Laser alignment of dibromochloromethane at 5 GW/cm²

Treat dibromochloromethane (SMILES ClC(Br)Br) as a rigid rotor with polarizabilities 12.71, 11.5 and 8.25 Å³ along its principal axes of inertia a, b and c (B3LYP/def2-SVPD), in a linearly polarized, nonresonant laser. With no angular momentum about the polarization, a state is a function of the polarization's direction n = (x, y, z) in that frame. In GHz, with L = −i n×∇ on the unit sphere, rounded rotational constants, a coupling of 0.3163 per Å³·GW/cm² and an isotropic shift dropped,

H = 2.44 L_x² + 1.21 L_y² + 0.825 L_z² − 7.05x² − 5.14y².

Ignoring nuclear spin, bound the ground level E, the distance δ to the lowest level that is odd under n → −n, and the alignment ⟨x²⟩. All claims are about this model, not about experiment.

Bounds, including derived ones, are rounded outwards (lower ones down, upper ones up). Percentages come from the printed numbers.

Write X = x², Y = y² and Z = z², so that X + Y + Z = 1. Since ‖(iL_x − w·yz)ψ‖² ≥ 0, L_x² ≥ w(Z − Y) − w²YZ for any real w, and cyclically for the other axes. The choices w = (−0.58, 1.57, −0.99) give

2.44 L_x² ≥ −1.4152(Z − Y) − 0.820816YZ,
1.21 L_y² ≥ 1.8997(X − Z) − 2.982529ZX,
0.825 L_z² ≥ −0.81675(Y − X) − 0.8085825XY,

so H ≥ U ≈ −4.3336X − 4.5416Y − 3.3149Z − 0.8208YZ − 2.9825ZX − 0.8086XY. A quadratic on a triangle is lowest at a corner, or at a stationary point of an edge or of the inside. The corners give −4.3336, −4.5416 and −3.3149, and the stationary points −4.6568 at (0.671, 0, 0.329), −4.6531 at (0.371, 0.629, 0) and −4.6622 at (0.53, 0.28, 0.19). Hence E ≥ −4.663, where the potential alone gives −7.05.

The table shows what each square is worth, with the other w's optimized again. If the w's add to zero, U is the local energy of the exponential of a quadratic form, as in Barta's method. Slack is the distance to the best upper bound below, −4.4583138, relative to the zero-point energy 2.59.

choice | bound | slack
all three free | −4.663 | 7.9%
sum zero: (−0.58, 1.57, −0.99) | −4.663 | 7.9%
without 2.44 L_x² | −5.041 | 22%
without 1.21 L_y² | −5.379 | 36%
without 0.825 L_z² | −4.990 | 21%

Here the third free parameter gains almost nothing over Barta's form.

From above, a constant has energy −12.19/3, so E ≤ −4.063, too high by 15% of the zero-point energy. To converge, keep the spherical harmonics of one parity up to degree J (Ritz's upper bound), and among the rest replace the potential by −7.05. That lowers H and leaves only degree J + 2 coupled, while higher degrees lie above 0.825(J + 4)(J + 5) − 7.05.

J (even, odd) | E | odd level | δ | time
0, 1 | [−4.67, −4.06] | [−3.42, −3.22] | [0.64, 1.45] | 10 ms
2, 3 | [−4.4590, −4.4537] | [−3.37436, −3.37356] | [1.0793, 1.0855] | 10 ms
4, 5 | [−4.4583232, −4.4583138] | [−3.37428545, −3.37428464] | [1.08402, 1.08404] | 10 ms

This passes the three squares at J = 2. Without the laser δ would be 2.035, so it is now 0.53 of that. E is concave in the coefficient 7.05 of −x², with slope −⟨x²⟩. It is at least −4.42577 at 6.98 and −4.49107 at 7.12, and at most −4.45831 midway. So (−4.42577 + 4.45831)/0.07 ≤ ⟨x²⟩ ≤ (−4.45831 + 4.49107)/0.07, and the a axis of dibromochloromethane has 0.4648 ≤ ⟨x²⟩ ≤ 0.4680. The last Ritz state has means (0.466, 0.3, 0.234) for (X, Y, Z), uncertified.

Gaps and ratios use the printed bounds unless stated. Intermediate decimals and uncertified values are each rounded from full precision.